Rotating before bounding: eight Majorana fermions with nine couplings

The γᵢ are Hermitian, with γᵢγⱼ + γⱼγᵢ = 2δᵢⱼ, and act on 16 states, of both fermion parities. A string is a Hermitian product such as iγ₁γ₂, and squares to 1. Enclose the lowest eigenvalue E₀ of
  (a) H = −iγ₂γ₄ + iγ₄γ₅ + γ₁γ₂γ₃γ₄ + γ₁γ₂γ₃γ₈ + γ₁γ₂γ₆γ₈ + γ₁γ₃γ₄γ₆ + γ₁γ₄γ₅γ₆ + γ₁γ₄γ₅γ₇ − γ₄γ₅γ₇γ₈
  (b) H = iγ₂γ₄ + iγ₄γ₅ + γ₁γ₂γ₃γ₄ − 2γ₁γ₂γ₃γ₈ + γ₁γ₂γ₆γ₈ − γ₁γ₃γ₄γ₆ + 2γ₁γ₄γ₅γ₆ + 2γ₁γ₄γ₅γ₇ − γ₄γ₅γ₇γ₈

Bounds, including intermediate ones, are rounded outwards (lower ones down, upper ones up). Percentages come from the rounded numbers as printed.

(a) A sum Σ aP of mutually anticommuting strings squares to Σ a², so it is at least −√(Σ a²). Splitting the terms into such groups,
  −iγ₂γ₄ + γ₁γ₄γ₅γ₇ + γ₁γ₂γ₃γ₈ + γ₁γ₂γ₆γ₈ − γ₄γ₅γ₇γ₈ ≥ −√(1 + 1 + 1 + 1 + 1) = −√5
  γ₁γ₂γ₃γ₄ + iγ₄γ₅ + γ₁γ₃γ₄γ₆ ≥ −√(1 + 1 + 1) = −√3
  γ₁γ₄γ₅γ₆ ≥ −1
and E₀ ≥ −1 − √3 − √5 ≥ −4.9682.

A unitary U = exp(iθG/2) keeps the spectrum but changes this bound, so G and θ can be chosen to improve it. A string P that anticommutes with G becomes U†PU = cP + i·sPG, where c = cos θ and s = sin θ. G = γ₁γ₂γ₅γ₆ with c = 0.96, s = 0.28 sends
  −iγ₂γ₄ → −(24i/25)γ₂γ₄ − 0.28γ₁γ₄γ₅γ₆, iγ₄γ₅ → (24i/25)γ₄γ₅ − 0.28γ₁γ₂γ₄γ₆, γ₁γ₂γ₆γ₈ → 0.96γ₁γ₂γ₆γ₈ + (7i/25)γ₅γ₈, γ₁γ₄γ₅γ₆ → 0.96γ₁γ₄γ₅γ₆ − (7i/25)γ₂γ₄, −γ₄γ₅γ₇γ₈ → −0.96γ₄γ₅γ₇γ₈ − (7i/25)γ₁γ₂γ₄γ₆γ₇γ₈
and gives H′ = −(31i/25)γ₂γ₄ + 0.68γ₁γ₄γ₅γ₆ + (24i/25)γ₄γ₅ − 0.28γ₁γ₂γ₄γ₆ + γ₁γ₂γ₃γ₄ + γ₁γ₂γ₃γ₈ + 0.96γ₁γ₂γ₆γ₈ + (7i/25)γ₅γ₈ + γ₁γ₃γ₄γ₆ + γ₁γ₄γ₅γ₇ − 0.96γ₄γ₅γ₇γ₈ − (7i/25)γ₁γ₂γ₄γ₆γ₇γ₈.

Grouping again,
  −(31i/25)γ₂γ₄ + γ₁γ₄γ₅γ₇ + γ₁γ₂γ₃γ₈ + 0.96γ₁γ₂γ₆γ₈ − 0.96γ₄γ₅γ₇γ₈ ≥ −2.32
  γ₁γ₂γ₃γ₄ + (24i/25)γ₄γ₅ − 0.28γ₁γ₂γ₄γ₆ + γ₁γ₃γ₄γ₆ ≥ −1.733
  0.68γ₁γ₄γ₅γ₆ + (7i/25)γ₅γ₈ − (7i/25)γ₁γ₂γ₄γ₆γ₇γ₈ ≥ −0.787
so E₀ ≥ −4.84.

For an upper bound, use the original H and start from the uniform mixture with iγ₄γ₅ = iγ₁γ₆ = −1, iγ₇γ₈ = 1. Apply U in turn for
  G = iγ₁γ₂γ₄γ₅γ₆γ₇, c₁ = 21/29, s₁ = −20/29
  G = γ₁γ₂γ₃γ₅, c₂ = 15/17, s₂ = 8/17
  G = iγ₆γ₇, c₃ = 12/13, s₃ = 5/13
  G = iγ₃γ₅, c₄ = 24/25, s₄ = 7/25
Only products of the fixed strings have nonzero means in the starting state, so ⟨iγ₂γ₄⟩ = ⟨γ₁γ₂γ₃γ₈⟩ = 0, ⟨iγ₄γ₅⟩ = −c₂c₄ = −72/85, ⟨γ₁γ₂γ₃γ₄⟩ = −s₂c₄ = −192/425, ⟨γ₁γ₂γ₆γ₈⟩ = s₁c₃ = −240/377, ⟨γ₁γ₃γ₄γ₆⟩ = −c₃s₄ = −84/325, ⟨γ₁γ₄γ₅γ₆⟩ = −c₃c₄ = −288/325, ⟨γ₁γ₄γ₅γ₇⟩ = −s₃c₄ = −24/65, ⟨γ₄γ₅γ₇γ₈⟩ = c₁c₂c₃c₄ − s₁s₂s₃s₄ = 19264/32045. This gives ⟨H⟩ = −72/85 − 192/425 − 240/377 − 84/325 − 288/325 − 24/65 − 19264/32045 ≤ −4.0504.

Hence −4.84 ≤ E₀ ≤ −4.0504, a gap of 19% of the trial energy's depth below the spectrum's mean (at 0). Numerically (uncertified) E₀ ≈ −4.4829, so the upper bound has 55% of the slack.

(b) Grouping the terms,
  iγ₂γ₄ + 2γ₁γ₄γ₅γ₆ + 2γ₁γ₄γ₅γ₇ − 2γ₁γ₂γ₃γ₈ ≥ −√(1 + 4 + 4 + 4) = −√13
  γ₁γ₂γ₃γ₄ + iγ₄γ₅ − γ₁γ₃γ₄γ₆ ≥ −√(1 + 1 + 1) = −√3
  γ₁γ₂γ₆γ₈ − γ₄γ₅γ₇γ₈ ≥ −√(1 + 1) = −√2
and E₀ ≥ −√2 − √3 − √13 ≥ −6.7519.

G = iγ₆γ₇ with c = 0.6, s = 0.8 sends
  γ₁γ₂γ₆γ₈ → 0.6γ₁γ₂γ₆γ₈ − 0.8γ₁γ₂γ₇γ₈, −γ₁γ₃γ₄γ₆ → −0.6γ₁γ₃γ₄γ₆ + 0.8γ₁γ₃γ₄γ₇, 2γ₁γ₄γ₅γ₆ → 1.2γ₁γ₄γ₅γ₆ − 1.6γ₁γ₄γ₅γ₇, 2γ₁γ₄γ₅γ₇ → 1.2γ₁γ₄γ₅γ₇ + 1.6γ₁γ₄γ₅γ₆, −γ₄γ₅γ₇γ₈ → −0.6γ₄γ₅γ₇γ₈ − 0.8γ₄γ₅γ₆γ₈
and gives H′ = iγ₂γ₄ + iγ₄γ₅ + γ₁γ₂γ₃γ₄ − 2γ₁γ₂γ₃γ₈ + 0.6γ₁γ₂γ₆γ₈ − 0.8γ₁γ₂γ₇γ₈ − 0.6γ₁γ₃γ₄γ₆ + 0.8γ₁γ₃γ₄γ₇ + 2.8γ₁γ₄γ₅γ₆ − 0.4γ₁γ₄γ₅γ₇ − 0.6γ₄γ₅γ₇γ₈ − 0.8γ₄γ₅γ₆γ₈.

Grouping again,
  iγ₂γ₄ + 2.8γ₁γ₄γ₅γ₆ − 2γ₁γ₂γ₃γ₈ − 0.8γ₄γ₅γ₆γ₈ − 0.8γ₁γ₂γ₇γ₈ ≥ −3.758
  γ₁γ₂γ₃γ₄ + iγ₄γ₅ − 0.6γ₁γ₃γ₄γ₆ + 0.8γ₁γ₃γ₄γ₇ ≥ −1.733
  −0.4γ₁γ₄γ₅γ₇ + 0.6γ₁γ₂γ₆γ₈ − 0.6γ₄γ₅γ₇γ₈ ≥ −0.939
so E₀ ≥ −6.43.

For an upper bound, use the original H and start from the uniform mixture with iγ₄γ₅ = iγ₁γ₆ = −1, iγ₂γ₈ = 1. Apply U in turn for
  G = iγ₆γ₇, c₁ = 4/5, s₁ = 3/5
  G = iγ₃γ₆, c₂ = 4/5, s₂ = 3/5
  G = γ₁γ₂γ₃γ₅, c₃ = 4/5, s₃ = 3/5
  G = iγ₁γ₂γ₄γ₅γ₆γ₇, c₄ = 4/5, s₄ = 3/5
Then ⟨iγ₂γ₄⟩ = −c₁s₂s₃ = −36/125, ⟨iγ₄γ₅⟩ = −c₃ = −4/5, ⟨γ₁γ₂γ₃γ₄⟩ = −s₃c₄ = −12/25, ⟨γ₁γ₂γ₃γ₈⟩ = c₁s₂c₃ = 48/125, ⟨γ₁γ₂γ₆γ₈⟩ = −c₁c₂c₄ = −64/125, ⟨γ₁γ₃γ₄γ₆⟩ = s₁s₃s₄ = 27/125, ⟨γ₁γ₄γ₅γ₆⟩ = −c₁c₂ = −16/25, ⟨γ₁γ₄γ₅γ₇⟩ = −s₁ = −3/5, ⟨γ₄γ₅γ₇γ₈⟩ = c₁c₂s₄ = 48/125. This gives ⟨H⟩ = −36/125 − 4/5 − 12/25 − 2·(48/125) − 64/125 − 27/125 + 2·(−16/25) + 2·(−3/5) − 48/125 = −5.928.

Hence −6.43 ≤ E₀ ≤ −5.928, a gap of 8.5% of the trial energy's depth below the spectrum's mean (at 0). Numerically E₀ ≈ −6.1061, so the lower bound has 65% of the slack.